Dicke model of 20 + 10 + 50 qubits with a diamagnetic term and a direct dipole coupling

Qubits with Pauli matrices X, Y, Z form groups of N = 20, 10 and 50, and Σₛ sums over group s. They couple to an untruncated mode through q = a + a† and yₛ = ΣₛXᵢ/√Nₛ. In units of a's quantum,
H = a†a + 0.75Σ₁Zᵢ + Σ₂Zᵢ + 2Σ₃Zᵢ + 0.1q² + 0.3qy₁ + 0.2qy₂ + 0.5qy₃ − 0.1y₁y₃.
Enclose the ground energy E over all spin sectors, and ⟨q²⟩.

Bounds and percentage ranges are rounded outwards (lower ends down, upper ends up), and product states' energies are rounded up. Gaps and percentage errors come from the printed numbers.

With |A|² = A†A, a†a = |a − a†|²/4 + q²/4 − 1/2, so the commuting coordinates x = (q, y₁, y₂, y₃) have the potential xᵀKx/4, with K = [1.4, 0.6, 0.4, 1; 0.6, 0, 0, −0.2; 0.4, 0, 0, 0; 1, −0.2, 0, 0]. The qubits' splittings are Δ = 1.5, 2, 4. If each group were an oscillator (Holstein–Primakoff), the squared frequencies would be the eigenvalues of diag(1, 1.5, 2, 4)(K + diag(0, 1.5, 2, 4)), so z⁴ − 23.65z³ + 135.05z² − 252.224z + 112.4928 = 0 and z ≈ 0.643, 2.61, 4.12, 16.3. The unrounded roots estimate E as (Σ√z − 8.5)/2 − 125 ≈ −125.009362. A product state with ⟨X⟩ = 0, 0, 0, and each mode in its best Gaussian state, gives E ≤ −124.90839. Ritz's method on 4459 permutation-symmetric states about it gives E ≤ −125.00909, a gain of C ≈ 0.101.

From below, subtract |A|²/4 for one operator A on each mode and each qubit, as if the ground state were a Gaussian in x.
For a: A = (a − a†) + 1.05q + 0.255y₁ + 0.134y₂ + 0.203y₃. Its commutator leaves (1.05 − 1)/2 = 0.025.
For a qubit of group 1: A = −icY + 1.228(X − y₁/√20) + (0.311q + 1.197y₁ − 0.012y₂ − 0.057y₃)/√20. Its own X has the weight 1.228 + (1.197 − 1.228)/20 = 1.22645, so c = 1.5/1.22645 ≈ 1.22304211 makes the commutator supply 0.75Z. In the sum over the group, Σ(X − y/√N)² = N − y² and its cross terms cancel, so the group costs 20(c² + 1.228²)/4 ≤ 15.01909.
For a qubit of group 2: A = −icY + 1.416(X − y₂/√10) + (0.189q − 0.014y₁ + 1.409y₂ − 0.007y₃)/√10. Its own X has the weight 1.416 + (1.409 − 1.416)/10 = 1.4153, so c = 2/1.4153 ≈ 1.413128, and the cost is 10(c² + 1.416²)/4 ≤ 10.00497.
For a qubit of group 3: A = −icY + 2.001(X − y₃/√50) + (0.405q − 0.093y₁ − 0.009y₂ + 1.989y₃)/√50. Its own X has the weight 2.001 + (1.989 − 2.001)/50 = 2.00076, so c = 4/2.00076 ≈ 1.9992403, and the cost is 50(c² + 2.001²)/4 ≤ 100.01204.
Let W's rows be the linear forms in x that end each A. What is left of K is
K + diag(0, 1.228², 1.416², 2.001²) − WᵀW = [0.001033, 0.000294, 0.000376, 0.000355; 0.000294, 0.001305, −0.000917, 0.001343; 0.000376, −0.000917, 0.001594, −0.000122; 0.000355, 0.001343, −0.000122, 0.003373].
That is positive semidefinite, with the nonzero pivots 0.0010, 0.0012, 6.0e-4, 9.5e-4, so E ≥ 0.025 − 15.01909 − 10.00497 − 100.01204 = −125.0111.

With more digits, and with parts of W left out:
restriction | lower bound | gap/C | time
no x in the mode's A (adiabatic) | −125.502 | 4.9 | 20 ms
W diagonal | −126.357 | 13 | 20 ms
no q in the qubits' A | −125.225 | 2.1 | 20 ms
no y in the mode's A | −125.059 | 0.49 | 20 ms
no restriction | −125.00921 | 0.0012 | 20 ms
The oscillator estimate is too low by 0.15% to 0.27% of C.

Re-optimized squares give H + 0.01q² ≥ −124.99845 and H − 0.01q² ≥ −125.02023. Subtracting E ≤ −125.00909 and dividing shows 1.064 ≤ ⟨q²⟩ ≤ 1.114 in the ground state, where a's vacuum has 1.

With one thing changed, and C taken afresh in each row:
change | product state's ⟨X⟩ | its energy | oscillator estimate | E | gap/C
mode–qubit couplings × 0.25 | 0, 0, 0 | −124.9083920 | −124.9155394 | [−124.9155443, −124.9155381] | 8.7e-4
× 0.5 | 0, 0, 0 | −124.9083920 | −124.9320760 | [−124.9320731, −124.9320645] | 3.6e-4
× 0.75 | 0, 0, 0 | −124.908392 | −124.961793 | [−124.961755, −124.961730] | 4.7e-4
× 1.5 | 0, 0, 0 | −124.908 | −125.288 | [−125.266, −125.253] | 0.038
× 2 | 0.909, 0.823, 0.643 | −136.297 | unstable | [−136.661, −136.411] | 2.2
each N × 4 | 0, 0, 0 | −499.908392 | −500.009362 | [−500.009326, −500.009294] | 3.2e-4
each N × 20 | 0, 0, 0 | −2499.908392 | −2500.009362 | [−2500.009373, −2500.009348] | 2.5e-4